Three lower bounds compared for a quadratic-plus-sextic potential in three dimensions

(a) A particle in three dimensions has H = −∇² + V with V = r⁶/10 + r²/2 (ħ²/2m = 1). E₀ is its lowest energy. Bound E₀ by a solvable potential, by a factorization and by Temple's inequality.
(b) As in (a), with V = 2r⁶ + r²/2.

Bounds are rounded outwards (lower ones down, upper ones up). Gaps, percentages and ratios of misses come from the rounded numbers as printed.

(a) The ground state has no node, so work among radial states. Here ∇²ψ = ψ″ + 2ψ′/r, with weight r².

The harmonic potential V₀ = r² has levels eₙ = 4n + 3. Since
  V − V₀ + 4/9 = r⁶/10 − r²/2 + 4/9 = (r² − 4/3)²(r²/10 + 119/480) + (3/160)(r² − 4/9)² ≥ 0
min–max gives E₀ ≥ 3 − 4/9 = 23/9.

For real W(r), integrating ‖ψ′ + Wψ‖² by parts gives H = A†A + U, with A = d/dr + W and U = V + div W − W², where div W = W′ + 2W/r (it is enough to treat ψ that vanish near r = 0). As A†A ≥ 0, E₀ ≥ inf U, and a number lies under U if the difference can be written with no negative term. With W = br³ + ar, U = (1/10 − b²)r⁶ − 2abr⁴ + (−a² + 5b + 1/2)r² + 3a, and inf U is largest near a = 0.984 and b = 0.152. For W = 4r³/25 + 49r/50,
  div W = 4r²/5 + 147/50 and W² = 16r⁶/625 + 196r⁴/625 + 2401r²/2500
  U = 93r⁶/1250 − 196r⁴/625 + 849r²/2500 + 147/50
  U − 147/50 = 93r⁶/1250 − 196r⁴/625 + 849r²/2500 = (93/1250)r²(r² − 196/93)² + 17r²/1860 ≥ 0
so E₀ ≥ 147/50 = 2.94.

Let E₁ be the next level in this sector. The harmonic potential V₀ = 9r²/4 has levels eₙ = (3/2)(4n + 3). Since
  V − V₀ + 17/6 = r⁶/10 − 7r²/4 + 17/6 = (r² − 5/2)²(r²/10 + 5/16) + (3/16)(r² − 13/6)² ≥ 0
min–max gives E₁ ≥ 21/2 − 17/6 = 23/3. If E₁ ≥ ρ, then (H − E₀)(H − ρ) ≥ 0, so a state of mean energy η < ρ and variance σ² gives Temple's bounds η − σ²/(ρ − η) ≤ E₀ ≤ η.

For ψ = φ = e^(−3r²/4), (H − 9/2)ψ = (r⁶/10 − 7r²/4)φ. Averaging over the normalized φ², ⟨rⁿ⁺²⟩/⟨rⁿ⟩ = (n + 3)/3, so ⟨r²⟩ = 1, ⟨r⁴⟩ = 5/3, ⟨r⁶⟩ = 35/9, ⟨r⁸⟩ = 35/3 and ⟨r¹²⟩ = 5005/27. Then
  (ψ, (H − 9/2)ψ) = ⟨r⁶/10 − 7r²/4⟩ = 7/18 − 7/4 = −49/36
  ‖(H − 9/2)ψ‖² = ⟨r¹²/100 − 7r⁸/20 + 49r⁴/16⟩ = 1001/540 − 49/12 + 245/48 = 6209/2160
so η = 9/2 − 49/36 = 113/36 and σ² = 6209/2160 − (49/36)² = 3311/3240. Thus E₀ ≥ 113/36 − (3311/3240)/(23/3 − 113/36) = 9497/3260 > 2.913.

So 2.940 ≤ E₀ ≤ 3.139, a gap of 6.5% of the zero-point energy. Numerically (uncertified) E₀ ≈ 3.0462. On the same scale the lower bounds 2.555, 2.940 and 2.913 miss it by 16%, 3.5% and 4.4%, and the upper by 3.0%. Here the factorization comes 0.1332/0.1062 ≈ 1.3 times closer than Temple's inequality.

(b) The harmonic potential V₀ = 4r² has levels eₙ = 2(4n + 3). Since
  V − V₀ + 9/5 = 2r⁶ − 7r²/2 + 9/5 = 2r²(r² − 3/4)² + 3(r² − 37/48)² + 67/3840 ≥ 0
min–max gives E₀ ≥ 6 − 9/5 = 21/5.

With W = br³ + ar, U = (2 − b²)r⁶ − 2abr⁴ + (−a² + 5b + 1/2)r² + 3a, and inf U is largest near a = 1.75 and b = 0.783. For W = 3r³/4 + 7r/4,
  div W = 15r²/4 + 21/4 and W² = 9r⁶/16 + 21r⁴/8 + 49r²/16
  U = 23r⁶/16 − 21r⁴/8 + 19r²/16 + 21/4
  U − 157/30 = 23r⁶/16 − 21r⁴/8 + 19r²/16 + 1/60 = (23/16)r²(r² − 11/12)² + (1/96)(r² − 1)² + r²/2304 + 1/160 ≥ 0
so E₀ ≥ 157/30 > 5.23.

The harmonic potential V₀ = 9r² has levels eₙ = 3(4n + 3). Since
  V − V₀ + 27/4 = 2r⁶ − 17r²/2 + 27/4 = (r² − 7/6)²(2r² + 5/3) + 3(r² − 11/9)² ≥ 0
min–max gives E₁ ≥ 21 − 27/4 = 57/4.

For ψ = φ = e^(−3r²/2), (H − 9)ψ = (2r⁶ − 17r²/2)φ. Averaging over the normalized φ², ⟨rⁿ⁺²⟩/⟨rⁿ⟩ = (n + 3)/6, so ⟨r²⟩ = 1/2, ⟨r⁴⟩ = 5/12, ⟨r⁶⟩ = 35/72, ⟨r⁸⟩ = 35/48 and ⟨r¹²⟩ = 5005/1728. Then
  (ψ, (H − 9)ψ) = ⟨2r⁶ − 17r²/2⟩ = 35/36 − 17/4 = −59/18
  ‖(H − 9)ψ‖² = ⟨4r¹² − 34r⁸ + 289r⁴/4⟩ = 5005/432 − 595/24 + 1445/48 = 1825/108
so η = 9 − 59/18 = 103/18 and σ² = 1825/108 − (59/18)² = 997/162. Thus E₀ ≥ 103/18 − (997/162)/(57/4 − 103/18) = 9211/1842 > 5.00.

So 5.23 ≤ E₀ ≤ 5.73, a gap of 9.2% of the zero-point energy. Numerically (uncertified) E₀ ≈ 5.458. On the same scale the lower bounds 4.20, 5.23 and 5.00 miss it by 23%, 4.2% and 8.4%, and the upper by 5.0%. Here the factorization comes 0.458/0.228 ≈ 2.0 times closer than Temple's inequality.